Torsional levels of isopropylamine

Let φ be the H–C–N–(lone pair) dihedral angle of isopropylamine (SMILES CC(C)N). In cm⁻¹, on 2π-periodic functions,

H = −F d²/dφ² + V, F = 9.72, V = 532 + 33 cos φ − 83 cos 2φ + 422 cos 3φ + 8 cos 4φ + 7 cos 5φ + 5 cos 6φ.

V was fitted to MP2/def2-TZVP energies along a relaxed scan (rms error 0.8 cm⁻¹), and F to the inverse reduced moment of inertia; the rounded numbers define H. Let E₀ < E₁ < … be the levels whose states are even in φ. Bound the ground level E₀ and the spacings above it, and find what they prove about the shape of isopropylamine. All claims are about this model, not about experiment.

Bounds, including derived ones, the tabulated min U and any figure marked "at least", are rounded outwards (lower ones down, upper ones up). Percentages come from the printed numbers.

Between 0° and 180°, V peaks at 0° (924.0) and 118° (980.1). The well at 57° has V = 168.13 and V″ = 3466.6, so its harmonic quantum is √(2·9.72·3466.6) = 259.60 and its harmonic ground level 297.93. The well at 180° has V = 0.00 and V″ = 4030.0, so its harmonic quantum is √(2·9.72·4030.0) = 279.90 and its harmonic ground level 139.95.

For any S(φ), Barta's inequality with exp S gives E₀ ≥ min U, where U = V − 9.72(S″ + S′²). A cosine series S makes U a polynomial in cos φ, whose minimum is checked by Sturm's theorem.

S = −3.9 cos φ gives U ≈ 458.1 − 4.9 cos φ − 9.1 cos 2φ + 422.0 cos 3φ + 8.0 cos 4φ + 7.0 cos 5φ + 5.0 cos 6φ, with the minima 41.8 at 59° and 37.9 at 180°.

S = −4 cos φ + 1.95 cos 2φ gives a U with the minima 114.3 at 59° and 114.7 at 180°.

S = −4.19 cos φ + 1.9 cos 2φ − 0.216 cos 3φ gives a U with the minima 132.50 at 59° and 132.32 at 170°.

cosines in S | best min U found | distance to the upper bound 134.959626, relative to the zero-point energy 135 | time
1 | 37.9 | 72% | 80 ms
2 | 114.3 | 15% | 90 ms
3 | 132.3 | 2.0% | 100 ms
4 | 134.863 | 0.072% | 200 ms
6 | 134.95921 | 0.00031% | 400 ms

Excited levels need another argument. Keep cos mφ for m ≤ M. Within the omitted waves H ≥ 9.72m², and only the first 6 of them couple back, so a finite matrix bounds every level from below. That floor passes E₁ only from m ≈ √(292.8/9.72) = 5.5. The upper ends are Ritz values, and the results after this table use M = 20.

M | E₀ | E₁ | time
4 | [49, 181] | [186, 319] | 6 ms
8 | [133.9, 136.4] | [291.4, 294.0] | 10 ms
12 | [134.957, 134.968] | [292.7799, 292.7873] | 10 ms
16 | [134.959623, 134.959637] | [292.782005, 292.782008] | 20 ms
20 | [134.959625, 134.959626] | [292.782005, 292.782006] | 20 ms

In this table Barta's bound with 4 cosines is passed at M = 12. The lowest harmonic level, 139.95, is too high by at least 4.9.

With E₁ in [292.782005, 292.782006], the spacing E₁ − E₀ is 157.82 to 157.83. The same truncation works in the other sector, where the bounds are subtracted before rounding. Among sin mφ, the lowest level is 157.84 to 157.85 above E₀. E₀ is about 789.0 below the lowest peak, at 0°.

Which levels belong to the well at 57°? A Ritz vector's residual, over the certified distance to the neighbouring levels, bounds the error in any probability (Davis–Kahan), here by 3×10⁻⁵. The weights from 0° to 118°, with its symmetric images, are:

level | energy | weight
E₀ | [134.959625, 134.959626] | ≤ 0.001
E₁ | [292.782005, 292.782006] | ≥ 0.999

So E₁ is the first of these levels to lie mostly in that range, and it is below the well's rim, 980.1. That conformer of isopropylamine is 157.82 to 157.83 cm⁻¹ above the ground level. Against the well at 180°, the minima alone would say 168.13, and the harmonic levels 157.98.

Gaps and ratios use the printed bounds unless stated. Intermediate decimals and uncertified values are each rounded from full precision.